Ising model on the bcc lattice, with J₁, J₂, W₁, W₂ and h

The infinite bcc lattice consists of the integer points (x, y, z) with all three coordinates even or all odd, with metric R² = x² + y² + z². Each site has a spin σ = ±1, and H = Σ J σᵢσⱼ + Σ W σᵢσⱼσₖ − Σ h σᵢ, counting each pair once, with couplings labelled by symmetry class. W₁ acts on every image of the triangle (0,0,0), (2,0,0), (1,1,1) (12 per site). W₂ acts on every image of the triangle (0,0,0), (2,2,0), (1,1,1) (12 per site).

class | R² | example | pairs per site
1 | 3 | (0,0,0) to (1,1,1) | 4
2 | 4 | (0,0,0) to (2,0,0) | 3

Bound the ground-state energy per site, E₀, for (J₁, J₂, W₁, W₂, h) = (5, 4, −1, −1, 4), (4, 1, 1, −1, 11), (5, −1, 2, 1, 28), (5, 3, 1, 1, 71) and (−3, 2, 1, 1, 23).

With spatial averages M = ⟨σ⟩, C = ⟨σᵢσⱼ⟩ and T = ⟨σᵢσⱼσₖ⟩, the energy per site is E = 4J₁C₁ + 3J₂C₂ + 12W₁T₁ + 12W₂T₂ − hM. An inequality that holds in every state of a small cluster can be averaged over all the cluster's symmetry images. That makes it a linear constraint on these moments in any configuration, periodic or not. Below, a, b, c, … are the values on a cluster's sites, in order, and brackets give the classes of their pairs. Each step adds a constraint that the last optimum violates, and minimizes E again. The steps were picked from a wider search, with the final certificate known.

For (5, 4, −1, −1, 4), E = −4M + 20C₁ + 12C₂ − 12T₁ − 12T₂. Term by term, E ≥ −60 at the moments (M, C₁, C₂, T₁, T₂) = (1, −1, −1, 1, 1).
On the pair a (0,0,0), b (2,0,0) [in class 2], L₁ = ⟨(1−a)(1−b)⟩ = 1 − 2M + C₂ ≥ 0. It was −2 at the last optimum; now linear programming gives E ≥ −56 at (0, −1, −1, 1, 1).
On the triangle a (0,0,0), b (2,0,0), c (1,1,1) [ac, bc in class 1; ab in 2], ⟨(a+b+c)²⟩ = 3 + 4C₁ + 2C₂ ≥ 1, as the sum is odd, so L₂ = 1 + 2C₁ + C₂ ≥ 0. It was −2; now E ≥ −36 at (1, −1, 1, 1, 1).
On (0,0,0), (2,0,0), (1,1,1) [ac, bc in 1; ab in 2; abc in T₁], L₃ = ⟨(1−a)(1−b)(1−c)⟩ = 1 − 3M + 2C₁ + C₂ − T₁ ≥ 0. It was −4; now E ≥ −104/3 at (−1/3, 0, −1, 1, 1).
On the sites of L₁, L₄ = ⟨(1+a)(1+b)⟩ = 1 + 2M + C₂ ≥ 0. It was −2/3; now E ≥ −100/3 at (−1/3, −1/3, −1/3, 1, 1).
On the tetrahedron a (0,0,0), b (2,0,0), c (1,−1,1), d (1,1,1) [ac, ad, bc, bd in 1; ab, cd in 2], ⟨(a+b+c+d+1)²⟩ = 5 + 8M + 8C₁ + 4C₂ ≥ 1, so L₅ = 1 + 2M + 2C₁ + C₂ ≥ 0. It was −2/3; now E ≥ −152/5 at (−1/5, 0, −3/5, 1, 1).
On the sites of L₃, L₆ = ⟨(1+a)(1+b)(1−c)⟩ = 1 + M − 2C₁ + C₂ − T₁ ≥ 0. It was −4/5; now E ≥ −148/5 at (−1/5, −1/5, −1/5, 1, 1).
On the rhombus a (1,−1,−1), b (0,0,0), c (2,0,0), d (1,1,1), add these lines, whose means follow the arrows:
  −(a + d) → −2M
  ab + ac + bd + cd → 4C₁
  2bc → 2C₂
  −(abc + bcd) → −2T₁
  −2(abd + acd) → −4T₂
Over 2⁴ states the least sum is −2, so L₇ = 1 − M + 2C₁ + C₂ − T₁ − 2T₂ ≥ 0. It was −12/5; now E ≥ −76/5 at (−1/5, −1/5, −1/5, 1, −1/5).
On the tetrahedron a (0,0,0), b (2,0,0), c (1,−1,1), d (1,1,1), add:
  −(a + b + c + d) → −4M
  2(ac + ad + bc + bd) → 8C₁
  2(ab + cd) → 4C₂
  −3(abc + abd + acd + bcd) → −12T₁
Over 2⁴ states the least sum is −4, so L₈ = 1 − M + 2C₁ + C₂ − 3T₁ ≥ 0. It was −12/5; now E ≥ −12 at (0, 0, −1, 0, 0).
The certificate is E + 12 = 2L₅ + 6L₇ + 2L₈ + 2(1 + C₂), in which no term is negative. From above, a search of periodic cells suggests σ = −1 only where x + y + z ≡ 0, 1 mod 4 (4-site cell, B32 order). Per cell 8 of 16 and 12 of 12 pairs are antiparallel, which matches the optimum, so E₀ = −12.
Relative to the ordering energy (a uniformly random configuration’s energy minus this one’s), 12, the gap went 400%, 367%, 200%, 189%, 178%, 153%, 147%, 27%, 0, and dropping one constraint reopens it to 100% (L₇) or 27% (L₈). Dropping just L₅ costs nothing. The simpler choice of σ = −1 only where x ≡ 0 mod 2 (2-site cell, B2 order) has moments (0, −1, 1, 0, 0), so the certificate's nonzero term is 1 + C₂ = 2, and it lies 2·2 = 4 above the lower bound.

For (4, 1, 1, −1, 11), E = −11M + 16C₁ + 3C₂ + 12T₁ − 12T₂. With L₁ to L₈, E ≥ −98/3 at (1/3, −1, 1, −1, 1/3).
On (0,0,0), (1,1,1) [in class 1], L₉ = ⟨(1−a)(1−b)⟩ = 1 − 2M + C₁ ≥ 0. It was −2/3; now E ≥ −31 at (0, −1, 1, −1, 1/2).
On (0,0,0), (2,2,0), (1,1,1), add:
  −(a + b) → −2M
  ac + bc → 2C₁
  −2abc → −2T₂
Over 2³ states the least sum is −2, so L₁₀ = 1 − M + C₁ − T₂ ≥ 0. It was −1/2; now E ≥ −26 at (1/3, −1/3, −1/3, −1, 1/3).
On the sites of L₈, add:
  a + b + c + d → 4M
  2(ac + ad + bc + bd) → 8C₁
  2(ab + cd) → 4C₂
  3(abc + abd + acd + bcd) → 12T₁
Over 2⁴ states the least sum is −4, so L₁₁ = 1 + M + 2C₁ + C₂ + 3T₁ ≥ 0. It was −8/3; now E ≥ −102/5 at (3/5, 3/5, 1/5, −1, 1).
On the sites of L₃, L₁₂ = ⟨(1−a)(1−b)(1+c)⟩ = 1 − M − 2C₁ + C₂ + T₁ ≥ 0. It was −8/5; now E ≥ −98/5 at (3/5, 1/5, 1, −1, 3/5).
On the tetrahedron a (0,0,0), b (2,0,0), c (0,2,0), d (1,1,1), add:
  −(ab + ac) → −2C₂
  abd + acd → 2T₁
  −2bcd → −2T₂
Over 2⁴ states the least sum is −2, so L₁₃ = 1 − C₂ + T₁ − T₂ ≥ 0. It was −8/5; now E ≥ −35/2 at (1/2, 0, 0, −1/2, 1/2).
The certificate is E + 35/2 = (19/16)L₉ + (171/16)L₁₀ + (51/16)L₁₁ + (9/8)L₁₂ + (21/16)L₁₃. Take σ = −1 only where x + y + z ≡ 0 mod 4 (4-site cell, D0₃ order). Per cell 8 of 16 and 6 of 12 pairs are antiparallel, which matches the optimum, so E₀ = −35/2.
Relative to the ordering energy, 35/2, the gap went 87%, 77%, 49%, 17%, 12%, 0, and dropping one constraint reopens it to 49% (L₁₁) or 12% (L₁₃). Dropping just L₉, L₁₀ or L₁₂ costs nothing. As C₁ = (1/8)L₉ + (1/8)L₁₀ + (1/8)L₁₁ − (1/4)L₁₂ − (1/8)L₁₃, any configuration within ε of E₀ has −(2/9)ε ≤ C₁ ≤ (2/19)ε.

For (5, −1, 2, 1, 28), E = −28M + 20C₁ − 3C₂ + 24T₁ + 12T₂. With L₁ to L₁₃, E ≥ −259/5 at (3/5, 1/5, 1, −1, −1).
On (0,0,0), (2,0,0), (1,1,1) [ab in class 2; abc in T₁], ⟨(1−a)(1+b)(1−c) + (1+a)(1−b)(1−c)⟩ = 2 − 2M − 2C₂ + 2T₁, so L₁₄ = 1 − M − C₂ + T₁ ≥ 0. It was −8/5; now E ≥ −38 at (1/2, 0, 0, −1/2, −1).
On the sites of L₇, add:
  a + d → 2M
  ab + ac + bd + cd → 4C₁
  2bc → 2C₂
  abc + bcd → 2T₁
  2(abd + acd) → 4T₂
Over 2⁴ states the least sum is −2, so L₁₅ = 1 + M + 2C₁ + C₂ + T₁ + 2T₂ ≥ 0. It was −1; now E ≥ −32 at (1/2, 0, 0, −1/2, −1/2).
On a (1,1,−1), b (0,0,0), c (2,0,0), d (0,2,0), e (1,1,1), add:
  −(c + d) − 2b → −4M
  2(bc + bd) → 4C₂
  2abe + abc + abd + ace + ade + bce + bde → 8T₁
  2(acd + cde) → 4T₂
Over 2⁵ states the least sum is −4, so L₁₆ = 1 − M + C₂ + 2T₁ + T₂ ≥ 0. It was −1; now E ≥ −29 at (1/3, −1/3, 1/3, −1/3, −1/3).
On a (1,1,−1), b (0,0,0), c (2,0,0), d (0,2,0), e (1,−1,1), f (−1,1,1), g (1,1,1), k (0,0,2), add:
  −4(a + c + d + e + f + k) − 6(b + g) → −36M
  6(ac + ad + ce + df + ek + fk) + 2(ab + be + bf + cg + dg + gk) → 48C₁
  6(ag + bc + bd + bk + eg + fg) → 36C₂
  8(abg + bcg + bdg + beg + bfg + bgk) + 5(abc + abd + acg + adg + bce + bdf + bek + bfk + ceg + dfg + egk + fgk) → 108T₁
  8(abe + abf + bef + cdg + cgk + dgk) + 4(acd + ace + adf + cek + dfk + efk) → 72T₂
Over 2⁸ states the least sum is −60, so L₁₇ = 5 − 3M + 4C₁ + 3C₂ + 9T₁ + 6T₂ ≥ 0. It was −4/3; now E ≥ −55/2 at (1/4, −1/2, 1/2, −1/4, −1/4).
The certificate is E + 55/2 = (73/8)L₉ + (9/16)L₁₁ + (153/16)L₁₄ + (21/8)L₁₅ + (9/8)L₁₇. Take σ = −1 only at (0,0,0), (2,0,0), (0,2,0), with periods (2,2,2), (2,−2,2), (−2,2,2) (8-site cell). Per cell 24 of 32 and 6 of 24 pairs are antiparallel, which matches the optimum, so E₀ = −55/2.
Relative to the ordering energy, 55/2, the gap went 88%, 38%, 16%, 5.5%, 0, and dropping one constraint reopens it to 2.3% (L₁₁), 19% (L₁₄), 13% (L₁₅) or 5.5% (L₁₇). Dropping just L₉ costs nothing. As C₂ = 1/2 + (1/8)L₉ + (1/16)L₁₁ − (15/16)L₁₄ − (3/8)L₁₅ + (1/8)L₁₇, any configuration within ε of E₀ has 1/2 − (1/7)ε ≤ C₂ ≤ 1/2 + (1/9)ε.

For (5, 3, 1, 1, 71), E = −71M + 20C₁ + 9C₂ + 12T₁ + 12T₂. With L₁ to L₁₇, E ≥ −340/7 at (5/7, 3/7, 3/7, 1/7, −1).
On the sites of L₁₀, add:
  −(a + b) → −2M
  −(ac + bc) → −2C₁
  2abc → 2T₂
Over 2³ states the least sum is −2, so L₁₈ = 1 − M − C₁ + T₂ ≥ 0. It was −8/7; now E ≥ −208/5 at (3/5, 1/5, 1/5, −1/5, −1/5).
On the octahedron a (1,1,−1), b (0,0,0), c (2,0,0), d (0,2,0), e (2,2,0), f (1,1,1), add:
  −3(b + c + d + e) → −12M
  −(ab + ac + ad + ae + bf + cf + df + ef) → −8C₁
  2(bc + bd + ce + de) → 8C₂
  abc + abd + abf + ace + acf + ade + adf + aef + bcf + bdf + cef + def → 12T₁
  2(abe + acd + bef + cdf) → 8T₂
Over 2⁶ states the least sum is −8, so L₁₉ = 2 − 3M − 2C₁ + 2C₂ + 3T₁ + 2T₂ ≥ 0. It was −4/5; now E ≥ −669/17 at (8/17, −1/17, 7/17, −2/17, −10/17).
On the centred tetrahedron a (0,0,0), b (2,2,0), c (1,1,1), d (2,0,2), e (0,2,2), add:
  −(a + b + d + e) − 4c → −8M
  −(ac + bc + cd + ce) → −4C₁
  2(abc + acd + ace + bcd + bce + cde) → 12T₂
Over 2⁵ states the least sum is −8, so L₂₀ = 2 − 2M − C₁ + 3T₂ ≥ 0. It was −11/17; now E ≥ −2432/63 at (29/63, −5/63, 61/189, −41/189, −73/189).
On a (−1,−1,−1), b (1,1,−1), c (0,0,0), d (2,0,0), e (0,2,0), f (1,−1,1), g (−1,1,1), k (1,1,1), l (0,0,2), m (2,2,2), add:
  −5(b + d + e + f + g + l) − 9(c + k) → −48M
  −6(ac + km) → −12C₁
  2(bk + cd + ce + cl + fk + gk) → 12C₂
  2(bck + cdk + cek + cfk + cgk + ckl) + bcd + bce + bdk + bek + cdf + ceg + cfl + cgl + dfk + egk + fkl + gkl → 24T₁
  6(abc + acf + acg + dkm + ekm + klm) + 3(bcf + bcg + bde + bdf + beg + cfg + dek + dfl + dkl + egl + ekl + fgl) → 72T₂
Over 2¹⁰ states the least sum is −48, so L₂₁ = 4 − 4M − C₁ + C₂ + 2T₁ + 6T₂ ≥ 0. It was −4/21; now E ≥ −77/2 at (1/2, 0, 1/3, −1/6, −1/3).
The certificate is E + 77/2 = (229/16)L₃ + (653/48)L₁₄ + (31/8)L₁₉ + (1/3)L₂₀ + (13/24)L₂₁. Take σ = −1 only where 3x − z ≡ 0 mod 8 (4-site cell). Per cell 8 of 16 and 4 of 12 pairs are antiparallel, which matches the optimum, so E₀ = −77/2.
Relative to the ordering energy, 77/2, the gap went 26%, 8.1%, 2.2%, 0.27%, 0, and dropping one constraint reopens it to 1.3% (L₃), 8.1% (L₁₉), 0.16% (L₂₀) or 0.27% (L₂₁). Dropping just L₁₄ costs nothing. The simpler choice of σ = −1 only where z ≡ 0 mod 3 (3-site cell, C11b order) has moments (1/3, −1/3, 5/9, −1/9, −5/9), so the certificate's nonzero term is L₁₉ = 4/3, and it lies (31/8)·(4/3) = 31/6 above the lower bound.

For (−3, 2, 1, 1, 23), E = −23M − 12C₁ + 6C₂ + 12T₁ + 12T₂. With L₁ to L₂₁, E ≥ −52/3 at (2/3, 1/3, 1/3, 0, 0).
On a (0,0,0), b (2,0,0), c (0,2,0), d (2,2,0), e (1,−1,1), f (−1,1,1), g (1,1,1), k (3,1,1), l (1,3,1), m (0,0,2), o (2,0,2), p (0,2,2), r (2,2,2), add:
  −2(e + f + k + l) − 3(a + b + c + d + m + o + p + r) → −32M
  −(ae + af + be + bk + cf + cl + dk + dl + em + eo + fm + fp + ko + kr + lp + lr) − 2(ag + bg + cg + dg + gm + go + gp + gr) → −32C₁
  2(am + bo + cp + dr + eg + fg + gk + gl) → 16C₂
  abe + abg + acf + acg + bdg + bdk + cdg + cdl + emo + fmp + gmo + gmp + gor + gpr + kor + lpr → 16T₁
  aef + aeo + afp + ago + agp + bek + bem + bgm + bgr + bkr + cfl + cfm + cgm + cgr + clr + dgo + dgp + dkl + dko + dlp + efm + eko + flp + klr → 24T₂
Over 2¹³ states the least sum is −24, so L₂₂ = 3 − 4M − 4C₁ + 2C₂ + 2T₁ + 3T₂ ≥ 0. It was −1/3; now E ≥ −609/37 at (21/37, 5/37, 13/37, −3/37, −9/37).
On a cluster of 9 sites, optimized weights (not listed), checked on all 2⁹ states, give L₂₃ = 11 − 14M − 10C₁ + 3C₂ + 9T₁ + 9T₂ ≥ 0. It was −6/37; now E ≥ −573/35 at (3/5, 1/5, 11/35, −3/35, −3/35).
The certificate is E + 573/35 = (82/35)L₉ + (33/35)L₁₄ + (6/7)L₁₉ + (9/5)L₂₂ + (19/35)L₂₃. Take σ = −1 only where x − 4y + z ≡ 0 mod 12 (6-site cell). Per cell 8 of 24 and 6 of 18 pairs are antiparallel, and the moments are (2/3, 1/3, 1/3, 0, 1/9), so −573/35 ≤ E₀ ≤ −16. The gap, (6/7)·(2/9) + (19/35)·(1/3) = 13/35, comes from L₁₉ = 2/9 and L₂₃ = 1/3. The search did not close it.
Relative to the ordering energy, 16, the gap went 8.3%, 2.9%, 2.3%, and dropping one constraint widens it to 2.7% (L₁₄), 4.3% (L₁₉), 3.1% (L₂₂) or 2.9% (L₂₃). Dropping just L₉ costs nothing. The simpler choice of σ = −1 only where 3x − z ≡ 0 mod 8 (4-site cell) has moments (1/2, 0, 1/3, −1/6, −1/3), so the certificate's nonzero terms are L₂₂ = 1/3 and L₂₃ = 1/2, and it lies (9/5)·(1/3) + (19/35)·(1/2) = 61/70 above the lower bound.

The searches whose results were kept took 4 s.